The saturation field of the spin-1 Heisenberg comb with single-ion anisotropy and biquadratic exchange

Each cell n ∈ ℤ has spins aₙ and bₙ of length 1 (ħ = 1), and

H = H₀ − h Sᶻ_total, with H₀ = Σₙ [aₙ·aₙ₊₁ + 1.5 aₙ·bₙ + 0.5 [(aᶻₙ)² + (bᶻₙ)²] − (aₙ·aₙ₊₁)²].

Bracket h_sat, the least h at which the polarized state is a ground state.

Bounds and percentage ranges are rounded outwards (lower ends down, upper ends up). Excesses come from the printed numbers.

The polarized state has ⟨H₀⟩ = 1 + 1.5 × 1 + 2 × 0.5 × 1 − 1 = 2.5 per cell. A magnon (one spin lowered by a step) of momentum k costs an eigenvalue of h + T, where the Hermitian matrix T has

T_aa = −4 + 2 cos k, T_bb = −2, T_ab = 1.5.

With u = cos k, det(h + T) = h² + 2uh − 6h − 4u + 5.75. This is (h − 3.5)(h − 0.5) at k = 0 and (h − 6.5)(h − 1.5) at k = π. Over all k, the largest root in h occurs at k = π. Below it a magnon lowers the energy, so h_sat ≥ h₁ = 6.5, where det(h + T) = 9(u + 1).

N magnons that change H₀ by E prove h_sat ≥ −E/N. A site named twice is lowered twice. On Bloch sums of the magnon pairs a₁a₁, a₁b₁, a₁a₂ and a₁a₃ with momentum 0, H₀ changes by [[−11, 1.5, 4, 0], [1.5, −4.5, 0, 0], [4, 0, −8, 2], [0, 0, 2, −8]], with lowest level at most −14.1453, so h_sat ≥ 7.0726, above h₁. Each row below limits the span from the first magnon to the last, in sites ordered a₁, b₁, a₂, …, which cramps the larger N.

N | greatest span | states | momentum | mean span | h_sat ≥ | above h₁?
2 | 48 | 98 | 0 | 1.1 | 7.2478 | yes
3 | 24 | 648 | π | 9.6 | 6.9984 | yes
4 | 12 | 860 | 0 | 8.1 | 7.0579 | yes
5 | 8 | 756 | π | 7.1 | 6.1678 | no
6 | 6 | 432 | 0 | 5.7 | 4.7849 | no

The two magnons favour a₁a₁ (53%), a₁a₂ (34%) and a₁a₃ (5.7%), with the rest spread over other configurations.

From above, H is the sum of the translates of

K = a₁·a₂ + (3/2) a₁·b₁ + (1/4) [(aᶻ₁)² + (aᶻ₂)²] + (1/2) (bᶻ₁)² − (a₁·a₂)² − h[(1/2) (aᶻ₁ + aᶻ₂) + bᶻ₁],

whose polarized state lies below all its states with 1, 2, 3 and 4 magnons beyond h ≈ 7.212, 8.243, 4.574 and 2.922 respectively (no larger number needs more than the highest of these), so h_sat ≤ 8.243. Longer runs of sites, and added terms that cancel between translates, give these upper bounds:

best cluster tried of each length | equal shares | best terms added | excess over 7.2478 | time
a₁b₁a₂ | 8.243 | 7.883 | 8.8% | 0.07 s
a₁…b₂ | 7.868 | 7.868 | 8.6% | 0.1 s
a₁…a₃ | 8.916 | 7.508 | 3.6% | 0.3 s
a₁…b₃ | 8.359 | 7.494 | 3.4% | 1 s

So 7.2478 ≤ h_sat ≤ 7.494, which exceeds h₁ by 11.5 to 15.3%. The lower bound comes from the row with N = 2 and greatest span 48, and the upper from the row a₁…b₃, by separate certificates that are not printed.

With coupling g on (aₙ·aₙ₊₁)², and 2, 3 and 4 magnons kept within spans of only 32, 16 and 10 sites, which can understate or hide their binding:

g | h₁ | reached at | from 2 to 4 magnons | best upper bound on a₁…b₃
−0.25 | 6.5 | k = π | not needed | 6.5001
−0.5 | 6.5 | k = π | not needed | 6.5001
−1.5 | 6.5 | k = π | 8.3530 (N = 2) | 8.6149
−2 | 6.5 | k = π | 9.5302 (N = 2) | 9.7880
−3 | 6.5 | k = π | 11.9561 (N = 2) | 12.2019